Temple's inequality by Wick ordering in two dimensions

(a) A particle in two dimensions has H = −∇² + V with V = x⁴/2 − x²y²/10 + y⁴/10 + x² + y² (ħ²/2m = 1). E₀ is its lowest energy. Enclose E₀ from the mean and variance of H in a Gaussian.
(b) As in (a), with V = x⁴/2 − x²y²/10 + y⁴/10 + 4x² + y².

Bounds are rounded outwards (lower ones down, upper ones up), and energy variances are rounded up. Gaps and percentages come from the rounded numbers as printed.

(a) The ground state is unchanged by every reversal of coordinates that keeps V; let E₁ be the next such level. With V₀ = 16x²/9 + y²,
  V − V₀ = (1/2)(x² − y²/10 − 7/9)² + (19/200)(y² − 70/171)² − 490/1539
V₀'s first such excited state is the one that grows as y² times its Gaussian, at 4/3 + 1 + 2 + 2 = 19/3, so E₁ ≥ 19/3 − 490/1539 > 6 = ρ. If E₁ ≥ ρ, then (H − E₀)(H − ρ) ≥ 0, so a state of mean energy η < ρ and variance σ² gives Temple's bounds η − σ²/(ρ − η) ≤ E₀ ≤ η.

If a Gaussian φ² gives x the variance α, the Wick powers :x²: = x² − α, :x³: = x³ − 3αx and :x⁴: = x⁴ − 6αx² + 3α² are orthogonal, with ⟨(:xⁿ:)²⟩ = n!αⁿ. Mixed powers are their products. In them, the constant term of Hφ/φ is η and the rest gives σ².

Take φ = e^(−3x²/4 − y²/2), with variances (1/3, 1/2). Then
  Hφ/φ = x⁴/2 − x²y²/10 + y⁴/10 − 5x²/4 + 5/2
    = (1/2):x⁴: − (1/10):x²y²: + (1/10):y⁴: − (3/10):x²: + (4/15):y²: + 277/120
  σ² = (1/2)²(8/27) + (1/10)²(1/9) + (1/10)²(3/2) + (3/10)²(2/9) + (4/15)²(1/2) ≤ 0.146
with 51% of that from :x⁴:. So η = 277/120 and E₀ ≥ 277/120 − 0.146/(6 − 277/120) > 2.2687.

Take φ = e^(−3x²/4 − 7y²/12), with variances (1/3, 3/7). Then
  Hφ/φ = x⁴/2 − x²y²/10 + y⁴/10 − 5x²/4 − 13y²/36 + 8/3
    = (1/2):x⁴: − (1/10):x²y²: + (1/10):y⁴: − (41/140):x²: − (173/1260):y²: + 677/294
  σ² = (1/2)²(8/27) + (1/10)²(4/49) + (1/10)²(1944/2401) + (41/140)²(2/9) + (173/1260)²(18/49) ≤ 0.109
with 68% of that from :x⁴:. So η = 677/294 and E₀ ≥ 677/294 − 0.109/(6 − 677/294) > 2.2732.

So 2.2732 ≤ E₀ ≤ 2.3028, a gap of 1.3% of the zero-point energy. Numerically (uncertified) E₀ ≈ 2.29106. On the same scale the lower bounds 2.2687 and 2.2732 miss it by 0.98% and 0.78%, and the upper bounds 2.3084 and 2.3028 by 0.76% and 0.51%.

(b) With V₀ = 4x² + y²,
  V − V₀ = (1/2)(x² − y²/10)² + 19y⁴/200
V₀'s first such excited state is the one that grows as y² times its Gaussian, at 2 + 1 + 2 + 2 = 7, so E₁ ≥ 7 = ρ.

Take φ = e^(−x² − y²/2), with variances (1/4, 1/2). Then
  Hφ/φ = x⁴/2 − x²y²/10 + y⁴/10 + 3
    = (1/2):x⁴: − (1/10):x²y²: + (1/10):y⁴: + (7/10):x²: + (11/40):y²: + 101/32
  σ² = (1/2)²(3/32) + (1/10)²(1/16) + (1/10)²(3/2) + (7/10)²(1/8) + (11/40)²(1/2) ≤ 0.139
with 44% of that from :x²:. So η = 101/32 and E₀ ≥ 101/32 − 0.139/(7 − 101/32) > 3.1200.

Take φ = e^(−13x²/12 − 13y²/24), with variances (3/13, 6/13). Then
  Hφ/φ = x⁴/2 − x²y²/10 + y⁴/10 − 25x²/36 − 25y²/144 + 13/4
    = (1/2):x⁴: − (1/10):x²y²: + (1/10):y⁴: − (113/2340):x²: + (751/9360):y²: + 4249/1352
  σ² = (1/2)²(1944/28561) + (1/10)²(1296/28561) + (1/10)²(31104/28561) + (113/2340)²(18/169) + (751/9360)²(72/169) ≤ 0.0314
with 54% of that from :x⁴:. So η = 4249/1352 and E₀ ≥ 4249/1352 − 0.0314/(7 − 4249/1352) > 3.1346.

So 3.1346 ≤ E₀ ≤ 3.1428, a gap of 0.26% of the zero-point energy. Numerically (uncertified) E₀ ≈ 3.14027. On the same scale the lower bounds 3.1200 and 3.1346 miss it by 0.65% and 0.18%, and the upper bounds 3.1563 and 3.1428 by 0.51% and 0.081%.